The second D° level of three bosons on a centre of charge 18, by projecting the repulsion

Three identical spinless bosons of unit mass and charge −1 move around a fixed charge Z = 18. In the continuum and in atomic units, H = Σᵢ(pᵢ²/2 − 18/rᵢ) + Σᵢ<ⱼ 1/rᵢⱼ. The sector D° has L = 2 and odd parity, with multiplets at E₁ ≤ E₂ ≤ …. Enclose E₂.

Bounds and ranges are rounded outwards (lower ends down, upper ends up), with the blocks' levels rounded down. The shares kept and each step's gap come from the printed numbers.

Without repulsion the orbitals lie at −162/n², and D° begins with 1s2p3d at −220.5; 1s2p4d at −212.625; 1s2p5d at −208.98. So E₂ ≥ −212.625. As Z → ∞ the second level becomes 1s2p4d. The hydrogenic Slater integrals of 1s2p4d, in units of Z, are F⁰ = 59/243, G¹ = 112/2187 for 1s2p; F⁰ = 121973/1953125, G² = 32192/48828125 for 1s4d; F⁰ = 14233/236196, F² = 773/59049, G¹ = 19120/1594323, G³ = 3920/531441 for 2p4d.

For a projector P on pair functions, Cauchy–Schwarz gives 1/r₁₂ ≥ P(P r₁₂ P)⁻¹P (Bazley). With a single function this replaces ⟨1/r₁₂⟩ by 1/⟨r₁₂⟩. At Z = 18 the three pairs of 1s2p4d D° are:
pair | number | ⟨1/r₁₂⟩ | ⟨r₁₂⟩ | share kept
1s2p P° | 1 | F⁰ + G¹/3 = 4.678 | 0.2838 | 75%
1s4d D | 1 | F⁰ + G²/5 = 1.126 | 1.170 | 76%
2p4d D° | 1 | F⁰ − F²/5 − G¹/5 + 3G³/35 = 1.006 | 1.211 | 82%
Summed over pairs, that keeps 5.20 of a repulsion of 6.81.

Let P cover all pairs from 1s, 2p, 3d–4d, so that a boson outside this set feels no repulsion. Lower all omitted orbitals of each l to the first of them, written for instance ≥5d (Fox). This comparison Hamiltonian splits into blocks. The inner block, with all three in the set, has seven states, starting at −213.681 and −207.297. The others have infinitely degenerate levels. Here are the lowest few, one for each symmetry of the core, which is named by its largest component:
1s2p P° + ≥5d: −198.965 − 162/25 ≥ −205.445
1s3d D + ≥3p: −178.221 − 162/9 ≥ −196.221
1s + ≥3p, ≥5d: −162.000 − 162/9 − 162/25 ≥ −186.480
No such block undercuts −207.297, so E₂ ≥ −207.297.

Next we add hydrogenic shells or compact orbitals r^(l+j) exp(−14.4r), j = 0, 1, …, whose one-boson levels are also replaced by lower bounds. Compact (1,1) means one s and one p in all. At each step E₂ lies above the lesser of the two block columns, and below full CI in the same orbitals, all verified in interval arithmetic. Gaps are relative to 6.548, the best CI energy's rise above −212.625, and times leave out the integrals and the other moves.
step | added | states | inner block's second level | lowest other block | CI | gap | seconds | other moves tried, and their gaps
1 | 1s, 2p, 3d–4d | 7 | −207.297 | P° + ≥5d at −205.445 | −205.712 | 24% | 0.04 | –
2 | compact (1,1) | 20 | −206.669 | P° + ≥5d at −204.814 | −205.825 | 13% | 0.01 | 3p, 5d: 17%
3 | compact (2,2,1) | 71 | −206.411 | P° + ≥5d at −204.623 | −205.895 | 7.9% | 0.01 | 3p, 5d: 8.6%
4 | 3p, 5d | 156 | −206.332 | P° + ≥6d at −202.636 | −206.030 | 4.6% | 0.03 | compact (3,3,2,1): 5.4%; 4f: 7.8%
5 | compact (3,3,2,1) | 415 | −206.236 | P° + ≥6d at −202.587 | −206.048 | 2.9% | 0.06 | 4p, 6d: 4.0%; 4f: 4.6%
6 | compact (5,4,3,2) | 914 | −206.189 | P° + ≥6d at −202.561 | −206.061 | 2.0% | 0.09 | 4p, 6d: 2.5%; 4f: 2.8%
7 | compact (7,6,5,4,3) | 3704 | −206.143 | P° + ≥6d at −202.533 | −206.073 | 1.1% | 0.3 | 4p, 6d: 1.7%; 4f: 1.9%
8 | 4f | 4251 | −206.139 | P° + ≥6d at −202.532 | −206.074 | 0.99% | 0.4 | 4p, 6d: 0.99%
9 | 4p, 6d | 5280 | −206.137 | P° + ≥7d at −201.339 | −206.076 | 0.93% | 0.5 | 5f: 0.98%
10 | 5p, 7d | 6465 | −206.136 | P° + ≥8d at −200.564 | −206.077 | 0.90% | 1.5 | 5f: 0.92%
Thus −206.136 ≤ E₂ ≤ −206.077, from step 10.

These diagnostics are uncertified, and use unrounded values. The last CI state's repulsion of 6.29 comes mainly from the pair symmetries below. The fourth column is the share that the projection misses in each step's own CI state. The last is how far the second inner level, whichever state that then is, falls if this symmetry's repulsion is dropped.
symmetry | pairs | repulsion | missed at steps 1–10 | fall
P° | 1.00 | 4.36 | 24%, 6.7%, 3.7%, 3.6%, 2.5%, 1.9%, 1.2%, 1.2%, 1.2%, 1.2% | 4.46
D | 1.00 | 1.02 | 22%, 22%, 6.2%, 2.6%, 0.86%, 0.38%, 0.14%, 0.093%, 0.082%, 0.080% | 1.05
D° | 1.00 | 0.909 | 16%, 16%, 8.3%, 3.9%, 1.5%, 1.0%, 0.55%, 0.084%, 0.068%, 0.065% | 0.928
In all 0.055 is missed, 97% of it in P° pairs, against a last gap of 0.059. Traces aside, the CI state (in brackets, the inner block's) has 1.000 (1.000) s, 1.000 (1.000) p and 1.000 (1.000) d bosons, and in unscreened orbitals it includes 94.3% (94.3%) 1s2p4d, 3.5% (3.5%) 1s2p5d, 1.0% (1.0%) 1s2p3d and 0.34% (0.33%) 1s2p6d.

A core with L = 0 and even parity can't couple with a free boson to D°. The D° continuum starts at the lowest P° level of two bosons, which a separate calculation puts in [−197.979, −197.977]. So E₂ is bound by 8.098 to 8.159. Step 10's other eigenvalues put E₁ in [−212.529, −212.471]. With the inner block's next level in place of its second, the lower bound on E₃ first clears −206.077 at step 1, with −205.445, and reaches −203.208 at step 10, which proves E₃ − E₂ ≥ 2.869.

Beyond first order, Δ = E₂ + (21/32)Z² − 0.37833Z lies in [−0.321, −0.261]. Projection and CI at other charges give:
Z = 6 (1s, 2p–3p, 3d–7d, 4f + 25 compact): E₂ in [−21.627, −21.615], Δ in [−0.272, −0.259]
Z = 10 (1s, 2p–5p, 3d–7d, 4f + 25 compact): E₂ in [−62.130, −62.103], Δ in [−0.289, −0.261]